Local energies of the spin-½ Heisenberg bond-alternating chain

Each cell n ∈ ℤ has spins aₙ and bₙ of length ½ (ħ = 1), and

H = Σₙ [aₙ·bₙ − bₙ·aₙ₊₁].

Bound the ground-state energy per cell, e, by Barta's inequality with Jastrow functions.

Bounds are rounded outwards (lower ones down, upper ones and ⟨H⟩ up). Gaps come from the printed bounds.

Turning a₁, b₂, a₃, b₄, … by π about z leaves no positive off-diagonal element. The ground state is then nonnegative, so for any ψ > 0, e is an average of the local energy Hψ/ψ per cell over configurations, and at least its minimum. A pattern lists the sites in the order a₁, b₁, a₂, … and repeats.

For ψ = 1 the local energy is 0 on ↑↑, −1 on ↑↓, −0.5 on ↑↑↑↓, −1/3 on ↑↑↑↑↑↓ and −2/3 on ↑↑↑↓↑↓, and a search of all patterns finds nothing lower than −1.

For ψ = Πₙ u^(2 aᶻₙbᶻₙ) v^(2 bᶻₙaᶻₙ₊₁), lowering aᶻₙ and raising bᶻₙ multiplies ψ by v^(−2bᶻₙ₋₁ + 2aᶻₙ₊₁); lowering bᶻₙ and raising aᶻₙ₊₁, by u^(−2aᶻₙ + 2bᶻₙ₊₁) (with the values before the move).

pattern | local energy | at u = 8/13, v = 7/6
↑↑ | 0 | 0.0000
↑↓ | −0.5(v² + u²) | −0.869905
↑↑↑↓ | −0.5 | −0.5000
↑↑↓↓ | 0.5 − 0.5u⁻² | −0.8203
↑↓↓↑ | −0.5 − 0.5v⁻² | −0.8673
↑↓↑↓↓↑ | −2/3 − (1/6)(v⁻² + u²) | −0.8522

Each piece of the local energy depends on at most four consecutive spins, so a configuration is a path through overlapping words, and the lowest is a cycle. The table shows a few, including the lowest from a search of them all, the pattern ↑↓, so e ≥ −0.8700.

A matrix-product state of bond dimension 32 gives e ≤ −0.82451. Each row below optimizes one factor for every product of z components of its type and of even degree. Distances count places in the order above. The factors printed above were simplified, so a row of the same type can do better. A gap is the distance to −0.82451 as a fraction of |e| ≈ 0.82451.

products | factors | e ≥ | gap | some lowest patterns | ⟨H⟩ in ψ | time
pairs, distance ≤ 1 | 2 | −0.867 | 5.2% | ↓↑, ↑↑↓↓, ↑↓↓↑ | −0.677 | 0.01 s
pairs, distance ≤ 2 | 4 | −0.867 | 5.2% | ↓↑, ↑↑↓↓, ↑↓↓↑ | −0.624 | 0.01 s
pairs, distance ≤ 3 | 6 | −0.842 | 2.1% | ↓↑, ↑↑↓↓, ↑↓↓↑ | −0.717 | 0.02 s
pairs, distance ≤ 4 | 8 | −0.839 | 1.8% | ↑↑↓↓, ↑↓↓↑, ↑↑↑↑↓↓↓↓ | −0.742 | 0.03 s
pairs, distance ≤ 5 | 10 | −0.839 | 1.8% | ↑↑↓↓, ↑↓↓↑, ↑↑↓↓↓↑ | −0.733 | 0.09 s
pairs, distance ≤ 6 | 12 | −0.839 | 1.8% | ↑↑↓↓, ↑↓↓↑, ↑↑↑↑↓↓ | not computed | 0.4 s
degree ≤ 4, distance ≤ 3 | 8 | −0.8337 | 1.1% | ↑↓↓↑, ↑↑↓↓↑↓, ↑↑↓↓↓↑ | −0.706 | 0.03 s
degree ≤ 4, distance ≤ 4 | 16 | −0.8299 | 0.65% | ↑↓, ↓↑, ↑↓↓↑ | −0.785 | 0.1 s

So local energies and that state give −0.8299 ≤ e ≤ −0.82451. The lower bound comes from the optimized factors of the row “degree ≤ 4, distance ≤ 4”, by a separate certificate that is not printed. For comparison, locally translation-invariant density matrices on ten spins give e ≥ −0.82467 (0.5 s), a gap of 0.00016, which is 34 times narrower than the 0.00539 of local energies. Altogether, with those density matrices, −0.82467 ≤ e ≤ −0.82451.